Two-mode Dicke model of 2 + 50 qubits with a diamagnetic term

Qubits with Pauli matrices X, Y, Z form groups of N = 2 and 50, and Σₛ sums over group s. They couple to two untruncated modes through q = a + a†, q′ = b + b† and yₛ = ΣₛXᵢ/√Nₛ. In units of a's quantum,
H = a†a + b†b + 0.125Σ₁Zᵢ + 0.75Σ₂Zᵢ + 0.25q² + 0.3qy₁ + 0.25qy₂ − 0.4q′y₁ + 0.4q′y₂.
Enclose the ground energy E over all spin sectors, and ⟨q²⟩.

Bounds are rounded outwards (lower ones down, upper ones up), and product states' energies are rounded up. Gaps come from the printed numbers.

With |A|² = A†A, a†a = |a − a†|²/4 + q²/4 − 1/2, so the commuting coordinates x = (q, q′, y₁, y₂) have the potential xᵀKx/4, with K = [2, 0, 0.6, 0.5; 0, 1, −0.8, 0.8; 0.6, −0.8, 0, 0; 0.5, 0.8, 0, 0]. The qubits' splittings are Δ = 0.25, 1.5. If each group were an oscillator (Holstein–Primakoff), the squared frequencies would be the eigenvalues of diag(1, 1, 0.25, 1.5)(K + diag(0, 0, 0.25, 1.5)), so z⁴ − 5.3125z³ + 7.493125z² − 1.6959375z − 0.4942875 = 0 and z ≈ −0.162, 0.530, 1.88, 3.07. A negative root means that ⟨X⟩ = 0 is unstable at large N, so there is no estimate. A product state with ⟨X⟩ = 0.976, −0.128, and each mode in its best Gaussian state, gives E ≤ −37.892. Ritz's method on 19488 permutation-symmetric states about ⟨X⟩ = 0 gives E ≤ −38.012, a gain of C ≈ 0.120.

From below, subtract |A|²/4 for one operator A on each mode and each qubit, as if the ground state were a Gaussian in x.
For a: A = (a − a†) + 1.394q − 0.036q′ + 0.356y₁ + 0.182y₂. Its commutator leaves (1.394 − 1)/2 = 0.197.
For b: A = (b − b†) − 0.036q + 0.887q′ − 0.928y₁ + 0.353y₂. Its commutator leaves (0.887 − 1)/2 = −0.0565.
For a qubit of group 1: A = −icY + 1.073(X − y₁/√2) + (0.063q − 0.164q′ + 0.338y₁ + 0.031y₂)/√2. Its own X has the weight 1.073 + (0.338 − 1.073)/2 = 0.7055, so c = 0.25/0.7055 ≈ 0.35436 makes the commutator supply 0.125Z. In the sum over the group, Σ(X − y/√N)² = N − y² and its cross terms cancel, so the group costs 2(c² + 1.073²)/4 ≤ 0.639.
For a qubit of group 2: A = −icY + 1.233(X − y₂/√50) + (0.22q + 0.427q′ + 0.216y₁ + 1.165y₂)/√50. Its own X has the weight 1.233 + (1.165 − 1.233)/50 = 1.23164, so c = 1.5/1.23164 ≈ 1.2179, and the cost is 50(c² + 1.233²)/4 ≤ 37.545.
Let W's rows be the linear forms in x that end each A. What is left of K is
K + diag(0, 0, 1.073², 1.233²) − WᵀW = [0.003099, −0.001492, 0.001514, 0.000747; −0.001492, 0.00271, −0.000848, 0.00107; 0.001514, −0.000848, 0.002509, 0.000674; 0.000747, 0.00107, 0.000674, 0.00437].
That is positive semidefinite, with the nonzero pivots 0.0031, 0.0020, 0.0018, 0.0031, so E ≥ 0.197 − 0.0565 − 0.639 − 37.545 = −38.0435.

With more digits, and with parts of W left out:
restriction | lower bound | gap/C | time
no x in the modes' A (adiabatic) | −39.100 | 9.1 | 10 ms
W diagonal | −39.007 | 8.3 | 10 ms
no q or q′ in the qubits' A | −38.175 | 1.4 | 10 ms
no y in the modes' A | −38.410 | 3.3 | 10 ms
no restriction | −38.038 | 0.22 | 10 ms

Re-optimized squares give H + 0.05q² ≥ −38.001 and H − 0.05q² ≥ −38.079. Subtracting E ≤ −38.012 and dividing shows 0.22 ≤ ⟨q²⟩ ≤ 1.34 in the ground state, where a's vacuum has 1.

With one thing changed, and C taken afresh in each row:
change | product state's ⟨X⟩ | its energy | oscillator estimate | E | gap/C
mode–qubit couplings × 0.25 | 0, 0 | −37.542893 | −37.559095 | [−37.558739, −37.558716] | 0.0015
× 0.5 | 0, 0 | −37.54289 | −37.63068 | [−37.61357, −37.61284] | 0.010
× 0.75 | 0.883, −0.045 | −37.6177 | unstable | [−37.7404, −37.7332] | 0.062
× 1.5 | 0.999, −0.68 | −41.913 | unstable | [−42.104, −42.009] | 0.99
× 2 | 1, −0.903 | −57.583 | unstable | [−57.735, −57.620] | 3.1
each N × 4 | 0.976, −0.128 | −152.189 | unstable | [−152.317, −152.290] | 0.27
each N × 20 | 0.976, −0.128 | −761.778 | unstable | [−761.902, −761.878] | 0.24